Onsager's bound for 32 line charges in an anisotropic harmonic trap

32 classical line charges (or point vortices) move in a plane, each of charge q = 1. A pair at distance r has the energy −qq′ ln r, and the trap gives each particle (x² + 16y²)/2. Enclose the lowest energy E₀.

Bounds are rounded outwards (lower ones down, upper ones up). Gaps come from the printed bounds.

Onsager's idea is to smear each charge over a disc of radius a. By Newton's theorem that can only lower the repulsions, and it adds the self-energy q²(1/8 − ½ ln a). The result is a charged fluid, whose energy is convex in its density, so it can't lie below the fluid's equilibrium.

The fluid. A uniform ellipse with charge Q = 32 and semi-axes X, Y has the inner field 2Q(x/X, y/Y)/(X + Y). To cancel the trap it needs X(X + Y) = 64 and Y(X + Y) = 4. So (X + Y)² = 68, X = 7.7611 and Y = 0.4851. Its energy is Q²[3/8 − ½ ln((X + Y)/2)] = 1024[3/8 − ¼ ln(17)] = −341.303.

Smearing also raises a particle's trap energy by (17/8)qa². The two costs are least at a² = (2/17)q, when the disc has the fluid's density, and then total q²(3/8 − ½ ln a). So a = 0.343, and with the unrounded a each particle costs 0.91002. Subtracting 29.121 gives E₀ ≥ −370.424.

The best of 300 numerical descents gives −370.424 ≤ E₀ ≤ −369.810. Smearing adds 0.9412 to each of its second moments Σqx², which the table compares with the fluid's.
axis | fluid's edge | farthest particle | fluid's moment | crystal's | smeared crystal's
x | 7.76 | 7.07 | 481.9 | 479.2 | 480.1
y | 0.49 | 0.23 | 1.882 | 1.052 | 1.993

Overlapping discs account for 8.1% of the gap (uncertified, from unrounded values): 29 pairs within 0.69, the closest at 0.55. The rest is the smeared crystal's energy above the fluid's. Relative to Σq² = 32, the gap is 1.9%. Other shapes, each at its best size, do no better:
smearing | lower bound | gap
hollow rings | −371.97 | 6.8%
Gaussian clouds | −371.05 | 3.9%